Exactly solvable pieces for the spin-2 Heisenberg model on a 1/4-depleted face-centred cubic lattice, J = (1/4, 1, 1, −2/3)

Spins 2 sit on an infinite face-centred cubic lattice with 1/4 of its sites removed. Its 3D cell has six sites (A1, A2, B1, B2, C1, C2), and B1(−1,0,0) is B1 shifted by (−1,0,0) cells. Each cell's 24 bonds form four symmetry classes:
class 1, J₁ = 1/4: A1–B1, A1–B1(−1,0,0), A1–B2, A1–B2(0,0,1), A2–B1, A2–B1(0,0,−1), A2–B2, A2–B2(1,0,0) (making sheets)
class 2, J₂ = 1: B1–C1, B1–C1(0,0,1), B1–C2, B1–C2(1,0,0), B2–C1(0,−1,0), B2–C1(0,−1,1), B2–C2(0,−1,0), B2–C2(1,−1,0) (making sheets)
class 3, J₃ = 1: A1–A2, A1–A2(−1,0,0), A1–A2(0,0,1), A1–A2(−1,0,1) (making sheets)
class 4, J₄ = −2/3: C1–C2, C1–C2(1,0,0), C1–C2(0,0,−1), C1–C2(1,0,−1) (making sheets)
H = Σ J Sᵢ·Sⱼ counts each bond once, with ħ = 1. Bound the ground-state energy per site, e.

Decimal bounds are rounded outwards (lower ones down, upper ones up). Gaps and percentages come from the printed numbers.

Let cₖ be the mean of ⟨S·S⟩ over class k. The classes have 4/3, 4/3, 2/3 and 2/3 bonds per site, so e = (1/3)c₁ + (4/3)c₂ + (2/3)c₃ − (4/9)c₄. An operator inequality on a small piece, averaged over its symmetry copies, constrains c₁, c₂, c₃ and c₄ in any state. Minimizing e under such constraints gives a lower bound. A piece's sites are numbered as listed, and a sum of spins shares its letter with its quantum number.

Single bonds allow −6 ≤ c₁, c₂, c₃, c₄ ≤ 4, so e ≥ −142/9, with the optimum c = (−6, −6, −6, 4).

Stars.
(a) On the four-arm star {A1, A2, A2(−1,0,0), A2(0,0,1), A2(−1,0,1)}, K = S₂+S₃+S₄+S₅ and T = S₁+K give S₁·K = (1/2)T(T+1) − (1/2)K(K+1) − 3, with minimum −18 at (K, T) = (8, 6) (next −16 at (7, 5), then −14 at (6, 4)). Its four bonds of class 3 give 4c₃ ≥ −18, which the last optimum's −24 violates.
(b) The four-arm star {B1, C1, C2, C1(0,0,1), C2(1,0,0)} has the levels of (a). Its four bonds of class 2 give 4c₂ ≥ −18, which the last optimum's −24 violates.
(c) On the eight-arm star {A1, A2, B1, B2, A2(−1,0,0), A2(0,0,1), B1(−1,0,0), B2(0,0,1), A2(−1,0,1)}, K = S₂+…+S₉ and T = S₁+K give S₁·K = (1/2)T(T+1) − (1/2)K(K+1) − 3, with minimum −34 at (K, T) = (16, 14) (next −32 at (15, 13), then −30 at (14, 12)). Its bonds 1–3, 1–4, 1–7, 1–8 (class 1) and 1–2, 1–5, 1–6, 1–9 (class 3) give 4c₁ + 4c₃ ≥ −34, which the last optimum's −48 violates.
By c₄ ≤ 4, (a), (b) and (c), e = (4/9)(−c₄) + (1/12)(4c₃) + (1/3)(4c₂) + (1/12)(4c₁ + 4c₃) ≥ −16/9 − 3/2 − 6 − 17/6 = −109/9, now at c = (−4, −9/2, −9/2, 4).

Simplices.
(d) On the triangle {A1, A2, B2}, T = S₁+S₂+S₃ gives S₁·S₂ + S₁·S₃ + S₂·S₃ = (1/2)T(T+1) − 9, with minimum −9 at T = 0 (next −8 at 1, then −6 at 2). Its bonds 1–3, 2–3 (class 1) and 1–2 (class 3) give 2c₁ + c₃ ≥ −9, which the last optimum's −25/2 violates.
By c₄ ≤ 4, (a), (b) and (d), e = (4/9)(−c₄) + (1/8)(4c₃) + (1/3)(4c₂) + (1/6)(2c₁ + c₃) ≥ −16/9 − 9/4 − 6 − 3/2 = −415/36, now at c = (−9/4, −9/2, −9/2, 4).

Complete multipartite pieces gain nothing, as c = (−9/4, −9/2, −9/2, 4) still satisfies all 10 inequalities kept for these pieces, which aren't listed here.

Pieces with weighted inner bonds.
(e) On the 9-site piece {B1, C1, C2, C1(0,0,1), C2(1,0,0), A1, A1(1,0,0), A2, A2(0,0,1)}, K = S₆+S₇, L = S₈+S₉, M = K+L, N = S₂+S₃+S₄+S₅+M and T = S₁+N give S₁·N + K·L = (1/2)T(T+1) − (1/2)N(N+1) + (1/2)M(M+1) − (1/2)L(L+1) − (1/2)K(K+1) − 3, with minimum −39 at (K, L, M, N, T) = (4, 4, 1, 9, 7) and (4, 4, 2, 10, 8) (next −38 at (4, 4, 0, 8, 6) and (4, 4, 3, 11, 9)). Its four class-1, four class-2 and four class-3 bonds give 4c₁ + 4c₂ + 4c₃ ≥ −39, which the last optimum's −45 violates.
By c₄ ≤ 4, (a), (b) and (e), e = (4/9)(−c₄) + (1/12)(4c₃) + (1/4)(4c₂) + (1/12)(4c₁ + 4c₂ + 4c₃) ≥ −16/9 − 3/2 − 9/2 − 13/4 = −397/36, now at c = (−3/4, −9/2, −9/2, 4).

Trial states give upper bounds.
Point the spins in a plane, with A1 at 0°, A2 at 195°, B1 at 105°, B2 at 90°, C1 at 285°, C2 at 285°, and turn them by 0°, 15° and 0° per cell along the three axes. Then c₁ = 2cos 90° + 2cos 105°, c₂ = 4cos 180°, c₃ = 4cos 165° and c₄ = 4cos 0°, so e ≤ −9.8594.
Put A2, C1 and C2 down and A1, B1 and B2 up in every cell. Then 4 of 8, 8 of 8, 4 of 4 and 0 of 4 bonds are antiparallel, so c = (0, −4, −4, 4) and e ≤ −88/9 < −9.7777.
On each antiparallel bond of class 2 or 3, with i up and j down, now apply exp(−2iθ SˣᵢSʸⱼ), and write s = sin θ, u = cos θ. These gates commute, and a partner of spin S shortens a site's mean spin by u^(2S). Summing 2S over a site's partners gives m = 16. With g = uᵐ⁻¹, a gated bond's ⟨S·S⟩ is multiplied by gᵢgⱼ + s(gᵢ + gⱼ), and any other's by u^(2S) for each partner that its ends don't share:
  c₁ = 0
  c₂ = −4u³⁰ − 8su¹⁵
  c₃ = −4u³⁰ − 8su¹⁵
  c₄ = 4u¹⁶
At s = 0.06, c ≈ (0, −4.25655, −4.25655, 3.88624) and e ≤ −10.2403.

Each row keeps the pieces above it, except in the last column. Gaps run from the exact fractions above to the −10.2403 of the gated state, relative to its magnitude.
pieces added | inequalities kept for these pieces (the strongest for each left side) | e ≥ | gap | e ≥ from these and single bonds
single bonds | 8 | −15.7778 | 54% | −15.7778
stars | 19 | −12.1112 | 18% | −12.1112
simplices | 2 | −11.5278 | 13% | −14.2778
complete multipartite pieces | 10 | −11.5278 | 13% | −12.4445
pieces with weighted inner bonds | 271 | −11.0278 | 7.7% | −11.1112
The last column also rests on:
  2c₁ + 4c₃ ≥ −28, from equal weights on the complete bipartite graph of 2 + 3 sites {A1, A1(1,0,0), A2, B1, A2(0,0,1)}
  8c₂ ≥ −36, from equal weights on the complete bipartite graph of 2 + 4 sites {B1, B2(0,1,0), C1, C2, C1(0,0,1), C2(1,0,0)}
  8c₂ + 2c₄ ≥ −28, from weights 2 (1–2, 1–3, 1–4, 1–5) and 1 (2–3, 4–5) on the bow tie {B1, C1, C2(1,0,0), C2, C1(0,0,1)}
  4c₁ + 4c₂ + 8c₃ ≥ −58, from weights 2 (6–8, 6–9, 7–8, 7–9) and 1 (1–2, 1–3, 1–4, 1–5, 1–6, 1–7, 1–8, 1–9) on the 9-site piece {B1, C1, C2, C1(0,0,1), C2(1,0,0), A1, A1(1,0,0), A2, A2(0,0,1)}
  for simplices, e = (4/3)c₂ + (1/2)c₃ + (4/9)(−c₄) + (1/6)(2c₁ + c₃) ≥ −8 − 3 − 16/9 − 3/2 = −257/18
  for complete multipartite pieces, e = (4/9)(−c₄) + (1/6)(2c₁ + 4c₃) + (1/6)(8c₂) ≥ −16/9 − 14/3 − 6 = −112/9
  for pieces with weighted inner bonds, e = (25/36)(−c₄) + (1/8)(8c₂ + 2c₄) + (1/12)(4c₁ + 4c₂ + 8c₃) ≥ −25/9 − 7/2 − 29/6 = −100/9
Of the inequalities kept in all rows together, 293 aren't printed above, as no bound in the table needs them.

So −11.0278 ≤ e ≤ −10.2403. The gated state leaves slack 0.1138 in c₄ ≤ 4, 0.9738 in (a), 0.9738 in (b) and 4.9476 in (e). Multiplied by 4/9, 1/12, 1/4 and 1/12, that is 6.4%, 10.3%, 30.9% and 52.4% of the gap of 0.7875. With e ≤ −10.2403, single bonds and the lettered inequalities force −3.113 ≤ c₁ ≤ 1.613; −4.500 ≤ c₂ ≤ −3.712; −4.500 ≤ c₃ ≤ −2.137; c₄ ≥ 2.228.